A bound from hypervirial identities for a quadratic-plus-quartic potential on the line

(a) A particle on the line has H = −d²/dx² + V with V = x⁴/2 + 9x² (ħ²/2m = 1). E₀ is its lowest energy. Bound E₀ from below using only the relations between the moments of an eigenstate.
(b) As in (a), with V = 2x⁴ + 9x².
(c) As in (a), with V = 9x⁴ + 9x².

Bounds are rounded outwards (lower ones down, upper ones up). Gaps and percentages come from the rounded numbers as printed.

(a) The ground state has no node, so work among even states. By symmetry all formulas are written for x > 0.

In an eigenstate the commutator of H with xⁿ⁺¹ d/dx averages to zero. Eliminating ψ′² by the equation of motion leaves E⟨xⁿ⟩ = ⟨xⁿV + xⁿ⁺¹V′/(2n + 2)⟩ − (n(n − 1)/4)⟨xⁿ⁻²⟩. A combination of these reads E⟨w⟩ = ⟨wU⟩, and if its weight w(x) is positive then E ≥ inf U.

Here
  n = 0: E = ⟨3x⁴/2 + 18x²⟩
  n = 2: E⟨x²⟩ = ⟨5x⁶/6 + 12x⁴ − 1/2⟩
  n = 4: E⟨x⁴⟩ = ⟨7x⁸/10 + 54x⁶/5 − 3x²⟩
The weight w = x⁴ − x² + 1/3 = (x² − 1/2)² + 1/12 gives wU = 7x⁸/10 + 299x⁶/30 − 23x⁴/2 + 3x² + 1/2, and
  (3x⁴ − 3x² + 1)(U − 3/2) = 21x⁸/10 + 299x⁶/10 − 39x⁴ + 27x²/2 = (169/6)x²(x² − 9/13)² + 21x⁸/10 + 26x⁶/15 ≥ 0
so E₀ ≥ 3/2 = 1.5.

Upper bound. The mean energy of any trial state is at least E₀. The state ψ = e^(−ax²/2) has ⟨xⁿ⁺²⟩/⟨xⁿ⟩ = (n + 1)/(2a), and kinetic energy a/2. So ⟨H⟩ = a/2 + 3/(8a²) + 9/(2a), which has a minimum near a = 3.08, and a = 3 gives E₀ ≤ 3/2 + 1/24 + 3/2 = 73/24 < 3.0417.

So 1.5000 ≤ E₀ ≤ 3.0417, a gap of 51% of the zero-point energy. Numerically (uncertified) E₀ ≈ 3.04041. On the same scale the lower bound misses it by 51%, and the upper by 0.042%.

(b) Here
  n = 0: E = ⟨6x⁴ + 18x²⟩
  n = 2: E⟨x²⟩ = ⟨10x⁶/3 + 12x⁴ − 1/2⟩
  n = 4: E⟨x⁴⟩ = ⟨14x⁸/5 + 54x⁶/5 − 3x²⟩
The weight w = x⁴ − x² + 3/10 = (x² − 1/2)² + 1/20 gives wU = 14x⁸/5 + 112x⁶/15 − 51x⁴/5 + 12x²/5 + 1/2, and
  (10x⁴ − 10x² + 3)(U − 5/3) = 28x⁸ + 224x⁶/3 − 356x⁴/3 + 122x²/3 = x²(x² − 1/2)²(28x² + 2725/42) + (529/14)x²(x² − 37/46)² ≥ 0
so E₀ ≥ 5/3 > 1.666.

Upper bound. The state ψ = e^(−ax²/2) has ⟨xⁿ⁺²⟩/⟨xⁿ⟩ = (n + 1)/(2a), and kinetic energy a/2. So ⟨H⟩ = a/2 + 3/(2a²) + 9/(2a), which has a minimum near a = 3.29, and a = 7/2 gives E₀ ≤ 7/4 + 6/49 + 9/7 = 619/196 < 3.159.

So 1.666 ≤ E₀ ≤ 3.159, a gap of 47% of the zero-point energy. Numerically (uncertified) E₀ ≈ 3.1496. On the same scale the lower bound misses it by 47%, and the upper by 0.30%.

(c) Here
  n = 0: E = ⟨27x⁴ + 18x²⟩
  n = 2: E⟨x²⟩ = ⟨15x⁶ + 12x⁴ − 1/2⟩
  n = 4: E⟨x⁴⟩ = ⟨63x⁸/5 + 54x⁶/5 − 3x²⟩
The weight w = x⁴ − 2x²/3 + 1/6 = (x² − 1/3)² + 1/18 gives wU = 63x⁸/5 + 4x⁶/5 − 7x⁴/2 + 1/3, and
  (6x⁴ − 4x² + 1)(U − 2) = 378x⁸/5 + 24x⁶/5 − 33x⁴ + 8x² = (378/5)x⁴(x² − 1/3)² + (276/5)x²(x² − 3/8)² + 19x²/80 ≥ 0
so E₀ ≥ 2.

Upper bound. The state ψ = e^(−ax²/2) has ⟨xⁿ⁺²⟩/⟨xⁿ⟩ = (n + 1)/(2a), and kinetic energy a/2. So ⟨H⟩ = a/2 + 27/(4a²) + 9/(2a), which has a minimum near a = 3.97, and a = 4 gives E₀ ≤ 2 + 27/64 + 9/8 = 227/64 < 3.547.

So 2.000 ≤ E₀ ≤ 3.547, a gap of 44% of the zero-point energy. Numerically (uncertified) E₀ ≈ 3.5343. On the same scale the lower bound misses it by 43%, and the upper by 0.36%.